Building Bazley's bound for ¹Σ⁺, ³Σ⁺ and ³Π in He₂H³⁺ (line with spacings R and 5R/4, R = 1.25 bohr)

Two electrons move in the continuum around fixed nuclei: H, He(1) and He(2) lie on a line in that order, with spacings R and 5R/4, where R = 1.25. In atomic units Ĥ = h₁ + h₂ + 1/r₁₂, with h = −∇²/2 − 1/r_H − 2/r_He(1) − 2/r_He(2). Energies omit the nuclear repulsion, 2/1.25 + 4/1.5625 + 2/2.8125 ≈ 4.871. The point group is C∞v, of whose rotations about the z axis only multiples of 45° are used to sort the states. In each of the sectors ¹Σ⁺ (totally symmetric), ³Σ⁺ and ³Π (transforming like x), the levels are E₀ ≤ E₁ ≤ …, with each multiplet counted once. Which configurations carry the lower bound on E₀?

Bounds are rounded outwards (lower ones down, upper ones up). Gaps and percentages come from the printed numbers.

The states of h below −0.553 are counted by the eigenvalues above 1 of its Birman–Schwinger kernel. Expanding that in 1950 Sturmians, with a bound on the rest, shows that eigenvalue number 32 is at most 0.977, so there are only 31: 11×σ + 6×π + 3×δ + φ. Gaussian orbitals |i⟩ approximate those, and 5×σ + 3×π + δ more, marked °, allow for correlation. Bounds on their residuals prove h ≥ Σ eᵢ|i⟩⟨i| − 0.553(1 − P), where P projects on all 44. These are the main ones used below, with their radius about the centre of charge, their mean inverse distance from each kind of centre (which shows where they sit) and their e:

orbital | √⟨r²⟩ | ⟨1/r_H⟩ | ⟨1/r_He(1)⟩ | ⟨1/r_He(2)⟩ | e
1σ | 0.959 | 0.69 | 1.76 | 0.97 | −4.184
2σ | 1.35 | 0.57 | 1.02 | 1.72 | −3.388
3σ | 1.92 | 1.23 | 0.87 | 0.51 | −2.104
1π | 1.72 | 0.50 | 0.72 | 0.60 | −1.991
4σ | 2.3 | 0.44 | 0.58 | 0.59 | −1.566
2π | 2.4 | 0.48 | 0.51 | 0.53 | −1.368
5σ | 2.9 | 0.34 | 0.48 | 0.61 | −1.349
3π | 3.6 | 0.32 | 0.40 | 0.34 | −1.038
6σ | 3.9 | 0.45 | 0.41 | 0.28 | −0.999
9σ | 5.1 | 0.21 | 0.28 | 0.32 | −0.750
6π | 6.1 | 0.21 | 0.25 | 0.22 | −0.630
13σ° | 3.0 | 0.45 | 0.91 | 0.88 | −0.287
9π° | 3.1 | 0.48 | 0.95 | 0.55 | −0.142

Without repulsion a configuration has its bare energy, the sum of its e. A state with an electron outside P is only known to lie above −4.184 − 0.553 = −4.737, a ceiling on every bound from these orbitals. Bazley's projection restores part of the repulsion: by Cauchy–Schwarz, 1/r₁₂ is at least the operator that is (Q r₁₂ Q)⁻¹ on a set Q of configurations and 0 elsewhere, so that replacement lowers every level. A bound is set either by an eigenvalue of the matrix inside Q or by something left outside. Q starts from the lowest configuration. Each later step adds the lowest one outside if that holds the bound down, and otherwise the one that gains most at that step. The first few give a certificate: with their bare energies D on a diagonal and a rounded matrix M ≥ Q r₁₂ Q, completing squares in D + M⁻¹ − x leaves as many negative ones as there are eigenvalues below x. That is done with the exact M⁻¹ and shown rounded, without terms under 0.0005, and rounding M and x can leave it a little below the table's row for the same configurations. The conclusions use each table's last row, and not these short certificates.

¹Σ⁺ has 16·17/2 (σ⊗σ) + 9·10/2 (π⊗π) + 4·5/2 (δ⊗δ) + 1·2/2 (φ⊗φ) = 192 configurations. From above, 256 correlated Gaussians give −7.4049, which leaves 0.9631 to recover from bare (1σ)².

added to Q | its bare energy | bound set by | E₀ ≥ | recovered
(1σ)² | −4.184 − 4.184 = −8.368 | 1σ 2σ | −7.572 | 82.6%
1σ 2σ | −4.184 − 3.388 = −7.572 | Q's matrix | −7.550 | 84.9%
(2σ)² | −3.388 − 3.388 = −6.776 | Q's matrix | −7.525 | 87.5%
1σ 3σ | −4.184 − 2.104 = −6.288 | Q's matrix | −7.506 | 89.5%
1σ 4σ | −4.184 − 1.566 = −5.750 | Q's matrix | −7.500 | 90.1%
(1π)² | −1.991 − 1.991 = −3.982 | Q's matrix | −7.496 | 90.5%
1σ 6σ | −4.184 − 0.999 = −5.183 | Q's matrix | −7.492 | 91.0%
all 192 |  | Q's matrix | −7.441 | 96.3%

For the first three, with x = −7.526:

rows of M | rows of M⁻¹, to four decimals | diagonal of D + M⁻¹ − x
1.222  −0.187  −0.320 | 0.8790  0.1005  0.1730 | 0.0370
−0.187  1.203  0.251 | 0.1005  0.8732  −0.1264 | 0.8272
−0.320  0.251  1.480 | 0.1730  −0.1264  0.7345 | 1.4845

The quadratic form is about 1.485(v₃ + 0.117v₁ − 0.085v₂)² + 0.816(v₂ + 0.141v₁)² + 0.0006v₁². Outside Q nothing is below 1σ 3σ at −6.288, so E₀ ≥ −7.526, against the table's −7.525.

³Σ⁺ has 16·15/2 (σ⊗σ) + 9·8/2 (π⊗π) + 4·3/2 (δ⊗δ) = 162 configurations. From above, 256 correlated Gaussians give −6.9737, which leaves 0.5983 to recover from bare 1σ 2σ.

added to Q | its bare energy | bound set by | E₀ ≥ | recovered
1σ 2σ | −4.184 − 3.388 = −7.572 | Q's matrix | −7.029 | 90.8%
2σ 3σ | −3.388 − 2.104 = −5.492 | Q's matrix | −7.014 | 93.3%
1σ 5σ | −4.184 − 1.349 = −5.533 | Q's matrix | −7.010 | 93.9%
1σ 13σ° | −4.184 − 0.287 = −4.471 | Q's matrix | −7.008 | 94.3%
1σ 9σ | −4.184 − 0.750 = −4.934 | Q's matrix | −7.005 | 94.8%
2σ 5σ | −3.388 − 1.349 = −4.737 | Q's matrix | −7.003 | 95.1%
2σ 13σ° | −3.388 − 0.287 = −3.675 | Q's matrix | −7.001 | 95.4%
all 162 |  | Q's matrix | −6.983 | 98.4%

For the first three, with x = −7.01:

rows of M | rows of M⁻¹, to four decimals | diagonal of D + M⁻¹ − x
1.842  −0.407  −0.244 | 0.5677  0.0861  0.0433 | 0.0057
−0.407  2.594  0.175 | 0.0861  0.4002  −0.0172 | 1.9182
−0.244  0.175  2.849 | 0.0433  −0.0172  0.3558 | 1.8328

The quadratic form is about 1.918(v₂ + 0.045v₁ − 0.009v₃)² + 1.833(v₃ + 0.024v₁)² + 0.0007v₁². Outside Q nothing is below 1σ 3σ at −6.288, so E₀ ≥ −7.01.

³Π has 16·9 (σ⊗π) + 9·4 (π⊗δ) + 4·1 (δ⊗φ) = 184 configurations. From above, 256 correlated Gaussians give −5.5997, which leaves 0.5753 to recover from bare 1σ 1π.

added to Q | its bare energy | bound set by | E₀ ≥ | recovered
1σ 1π | −4.184 − 1.991 = −6.175 | Q's matrix | −5.657 | 90.0%
1σ 3π | −4.184 − 1.038 = −5.222 | Q's matrix | −5.648 | 91.6%
2σ 2π | −3.388 − 1.368 = −4.756 | Q's matrix | −5.643 | 92.5%
1π 4σ | −1.991 − 1.566 = −3.557 | Q's matrix | −5.638 | 93.3%
1σ 9π° | −4.184 − 0.142 = −4.326 | Q's matrix | −5.635 | 93.9%
1σ 6π | −4.184 − 0.630 = −4.814 | Q's matrix | −5.631 | 94.6%
3σ 1π | −2.104 − 1.991 = −4.095 | Q's matrix | −5.628 | 95.1%
all 184 |  | Q's matrix | −5.609 | 98.4%

For the first three, with x = −5.644:

rows of M | rows of M⁻¹, to four decimals | diagonal of D + M⁻¹ − x
1.929  −0.444  −0.264 | 0.5408  0.0668  0.0513 | 0.0098
−0.444  3.474  0.155 | 0.0668  0.2969  −0.0110 | 0.7189
−0.264  0.155  2.583 | 0.0513  −0.0110  0.3930 | 1.2810

The quadratic form is about 1.281(v₃ + 0.040v₁ − 0.009v₂)² + 0.719(v₂ + 0.094v₁)² + 0.0015v₁². Outside Q nothing is below 1σ 2π at −5.552, so E₀ ≥ −5.644, against the table's −5.643.

Taking out of the full Q every configuration with an orbital of one symmetry lowers the bounds by:

orbitals | ¹Σ⁺ | ³Σ⁺ | ³Π
σ | 0.927 (to bare (1σ)²) | 0.589 (to bare 1σ 2σ) | 0.566 (to bare 1σ 1π)
π | 0.020 | 0.003 | 0.566 (to bare 1σ 1π)
δ | 0.001 | under 0.001 | 0.006
φ | under 0.001 | unused | under 0.001

The full bounds took 29 s. In the vector that attains each (uncertified), the slack comes from the projected repulsion and from replacing h by e. Those two parts reach from the unrounded bound up to that vector's own true energy, and so need not add up to the gap to the Gaussians' upper bound. That gap is also given relative to the ionization energy (the ion's ground energy, from a separate trial function, less this level's upper bound: −4.182 + 7.404 = 3.222 for ¹Σ⁺, −4.182 + 6.973 = 2.791 for ³Σ⁺, −4.182 + 5.599 = 1.417 for ³Π).

sector | leading weights | true − projected repulsion | ⟨h₁ + h₂⟩ − bare | gap
¹Σ⁺ | (1σ)² 0.931, 1σ 2σ 0.031, (2σ)² 0.023 | 0.8662 − 0.8290 = 0.0372 | 0.0051 | 0.0361 (1.1%)
³Σ⁺ | 1σ 2σ 0.993, 2σ 3σ 0.0034, 1σ 5σ 0.0011 | 0.5799 − 0.5750 = 0.0049 | 0.0042 | 0.0093 (0.33%)
³Π | 1σ 1π 0.974, 1σ 3π 0.016, 2σ 2π 0.0025 | 0.5413 − 0.5357 = 0.0056 | 0.0047 | 0.0093 (0.66%)